Two spinless fermions on a ring with a barrier

Two spinless fermions (ħ = m = 1) move in the continuum on a ring of circumference 6, with −3 ≤ x ≤ 3, in the potential v(x) = 2χ[−0.5, 0.5], where χ is 1 on its interval and 0 elsewhere. They have the Rydberg-dressed repulsion w(r) = 2/[1 + (r/2)⁶] along the chord r = (6/π)|sin(πΔx/6)|. E is the lowest level without flux. What does a flux Φ of half a quantum do?

Bounds, including those on w and one-particle levels, are rounded outwards (lower ones down, upper ones up). Tabulated gaps come from the printed numbers.

The lowest one-particle levels are:
Φ | orbital | free wavenumber | energy to first order in v | certified at least
0 | 1 | 0 | 0 + 0.333 | 0.123
0 | 2, 3 | ±(1/3)π | 0.548 + 0.333 ± 0.276 | 0.593, 1.065
0 | 4, 5 | ±(2/3)π | 2.193 + 0.333 ± 0.138 | 2.355, 2.795
½ | 1, 2 | ±(1/6)π | 0.137 + 0.333 ± 0.318 | 0.148, 0.485
½ | 3, 4 | ±(1/2)π | 1.234 + 0.333 ± 0.212 | 1.330, 1.838
Dropping w gives E ≥ 0.123 + 0.593 = 0.716, and w ≥ w(6/π) ≥ 1.137 raises that to 1.853.

A preliminary trial state gives E ≤ 2.16. Bazley's inequality w ≥ P[P(w + c)⁻¹P]⁻¹P − c holds for any projection P and shift c > 0. If P keeps the orbital products with energy under the cutoff 2.16 + c, all others stay at or above 2.16, and a finite matrix gives the bound. For the orbitals (1,2) alone, ⟨w⟩ ≈ 1.697 − 0.209 ≈ 1.488 would become 1/0.4653 − 0.7 ≈ 1.449 at c = 0.7. The cutoff 2.86 keeps (1,2), (1,3), (1,4) and (2,3), where 1/(w + 0.7) ≈ [[0.465, 0, −0.015, 0.033], [0, 0.451, 0, 0], [−0.015, 0, 0.414, −0.010], [0.033, 0, −0.010, 0.431]]. From unrounded entries and orbital energies, H becomes [[2.180, 0, 0.073, −0.166], [0, 2.704, 0, 0], [0.073, 0, 4.196, 0.051], [−0.166, 0, 0.051, 3.294]], which gives 2.152. The final trial state's main configurations in the first eight orbitals have these uncertified weights.
orbitals | energy | in that matrix's lowest state | in the final trial state
(1,2) | 0.123 + 0.593 = 0.716 | 0.9773 | 0.9716
(2,3) | 0.593 + 1.065 = 1.658 | 0.0212 | 0.0208
(3,4) | 1.065 + 2.355 = 3.420 | left out | 0.0032
(2,5) | 0.593 + 2.795 = 3.388 | left out | 0.0027
(1,4) | 0.123 + 2.355 = 2.478 | 0.0015 | 0.0015
all others | – | under 0.0005 | 0.0002

Rayleigh–Ritz gives upper bounds, and gaps are relative to w's effect, 1.44.
c | cutoff | states | lower | upper | gap | time
0.7 | 2.86 | 4 | 2.152 | 2.177 | 1.7% | 20 ms
3 | 5.16 | 10 | 2.1578 | 2.1594 | 0.11% | 20 ms
10 | 12.16 | 31 | 2.158393 | 2.158418 | 0.0017% | 20 ms
30 | 32.16 | 83 | 2.158394 | 2.158416 | 0.0015% | 30 ms
At the fixed cutoff 12.16, c = 0.5 gives 2.158382, c = 5 gives 2.158391, c = 10 gives 2.158393 and c = 11 gives only the omitted states' 12.16 − 11 = 1.16. Altogether 2.158394 ≤ E ≤ 2.158416. Even without w, the enclosures of the orbital energies would leave a gap of 1.8×10⁻⁵.

The same method encloses the other state.
state | bound without w | main orbitals and weight | lower | upper | minus E
lowest level at Φ = ½ | 0.633 | (1,2), 98% | 2.079753 | 2.079783 | [−0.078663, −0.078611]
The flux lowers the ground state by between 0.078611 and 0.078663.

Other repulsions give:
w | ground state at Φ = 0 | at Φ = ½ | shift
0.2/[1 + (r/2)⁶] | [0.86457, 0.86460] | [0.78211, 0.78214] | [−0.08249, −0.08243]
0.5/[1 + (r/2)⁶] | [1.08506, 1.08509] | [1.00295, 1.00299] | [−0.08214, −0.08207]
1/[1 + (r/2)⁶] | [1.44791, 1.44794] | [1.36671, 1.36675] | [−0.08123, −0.08116]
3/[1 + (r/2)⁶] | [2.85220, 2.85223] | [2.77646, 2.77650] | [−0.07577, −0.07570]